A waveguide of width 3 with three bulges

x | 0 | 1 | 7 | 8 | 10 | 12 | 18 | 21 | 22 | 24
ceiling | 3 | 4 | 3 | 4 | 4 | 3 | 4 | 3 | 2 | 3
floor | 0 | −1 | 0 | −1 | −1 | 0 | −1 | 0 | 1 | 0

Two hard walls run straight between these heights, and level beyond them. Bound the eigenvalues λₙ of −∇² below the continuum.

Bounds are rounded outwards (lower ones down, upper ones up), and all levels with the potential V are rounded down. Gaps and percentages come from the printed numbers, and those over 300% keep two significant digits.

The continuum's edge is π²/9 = 1.096623. A cross-section of width w costs at least V = π²/w², so the lowest level of −f″ + Vf is a lower bound. Trial states f(x) times the local transverse ground state instead see W = V + (π²(a² + ab + b²)/3 + (a − b)²/4)/w², where a and b are the floor's and ceiling's slopes. So every level of −f″ + Wf is an upper bound (Born–Huang).

x | w | a, b | Ww²
0 to 1 | 3 to 5 | −1, 1 | 4π²/3 + 1 = 14.16
1 to 7 | 5 to 3 | 1/6, −1/6 | 109π²/108 + 1/36 = 9.989
7 to 8 | 3 to 5 | −1, 1 | 4π²/3 + 1 = 14.16
8 to 10 | 5 | 0, 0 | π² = 9.870
10 to 12 | 5 to 3 | 1/2, −1/2 | 13π²/12 + 1/4 = 10.94
12 to 18 | 3 to 5 | −1/6, 1/6 | 109π²/108 + 1/36 = 9.989
18 to 21 | 5 to 3 | 1/3, −1/3 | 28π²/27 + 1/9 = 10.35
21 to 22 | 3 to 1 | 1, −1 | 4π²/3 + 1 = 14.16
22 to 24 | 1 to 3 | −1/2, 1/2 | 13π²/12 + 1/4 = 10.94

At the energy edge − κ², the solution that decays on the left starts with f′/f = κ. By Sturm, a level lies lower exactly if f has a node or ends with f′/f < −κ. In unit steps, integrate with each step's least V at κ = 0.75, and with its largest W at κ = 0.62. The integration carries unrounded values.

to x | w there | least V | f′/f | largest W | f′/f
1 | 5 | 0.395 | 0.338 | 1.573 | 0.872
2 | 14/3 | 0.395 | 0.142 | 0.459 | 0.304
3 | 13/3 | 0.453 | 0.051 | 0.532 | 0.085
4 | 4 | 0.526 | 0.040 | 0.624 | −0.005
5 | 11/3 | 0.617 | 0.116 | 0.743 | 0.025
6 | 10/3 | 0.734 | 0.274 | 0.899 | 0.197
7 | 3 | 0.888 | 0.475 | 1.110 | 0.467
8 | 5 | 0.395 | 0.219 | 1.573 | 0.837
9 | 5 | 0.395 | 0.059 | 0.395 | 0.248
10 | 5 | 0.395 | −0.082 | 0.395 | −0.084
11 | 4 | 0.395 | −0.249 | 0.684 | −0.123
12 | 3 | 0.617 | −0.223 | 1.216 | 0.347
13 | 10/3 | 0.888 | 0.119 | 1.110 | 0.535
14 | 11/3 | 0.734 | 0.276 | 0.899 | 0.473
15 | 4 | 0.617 | 0.281 | 0.743 | 0.343
16 | 13/3 | 0.526 | 0.212 | 0.624 | 0.186
17 | 14/3 | 0.453 | 0.106 | 0.532 | −0.005
18 | 5 | 0.395 | −0.036 | 0.459 | −0.284
19 | 13/3 | 0.395 | −0.189 | 0.551 | −0.649
20 | 11/3 | 0.526 | −0.244 | 0.770 | −1.629
21 | 3 | 0.734 | −0.074 | 1.150 | node
22 | 1 | 1.097 | 0.429 | 14.159 | –
23 | 2 | 2.467 | 1.302 | 10.942 | –
24 | 3 | 1.097 | 0.846 | 2.736 | –

The first ends above −0.75 with no node, so no level is below 0.5341. The second has a node, so λ₁ ≤ 0.7123. These and finer steps give these levels, where with V only the first is a bound:

step | levels with V | with W
1 | 0.5453, 0.5798, 0.6333, 0.8716, 0.9893 | 0.7012, 0.7860, 0.8351
1/4 | 0.5931, 0.6209, 0.6752, 0.9486, 1.0524 | 0.6474, 0.6984, 0.7495, 1.0370
1/32 | 0.6083, 0.6353, 0.6901, 0.9721, 1.0711 | 0.6334, 0.6775, 0.7308, 1.0133

Cutting off a lead 1.5 widths down with a Robin wall of coefficient κ leaves a tail that costs at least its threshold minus κ². So λₙ is at least the smaller of that and the cut region's n-th level, which finite elements bound by Lehmann–Goerisch. The same functions, with tails that decay at the rate κ, give upper bounds. Binding is the edge minus the upper bound.

n | κ | lower | upper | binding/edge | gap/binding
1 | 0.6845 | 0.627959 | 0.627961 | 42.7% | 0.00043%
2 | 0.658 | 0.663456 | 0.663466 | 39.5% | 0.0023%
3 | 0.6154 | 0.717820 | 0.717823 | 34.5% | 0.00079%
4 | 0.3092 | 1.00095 | 1.00097 | 8.72% | 0.021%
5 | 0.04496 | 1.094587 | 1.094599 | 0.18% | 0.59%

Neumann cuts at x = 0 and 24 leave level 6 at or above 1.330, so exactly five levels lie below the edge. Of the binding energies of the first five, in steps of 1/32, V gives 104%, 107%, 107%, 130% and 1300%, and W gives 99%, 97%, 97%, 87% and nothing.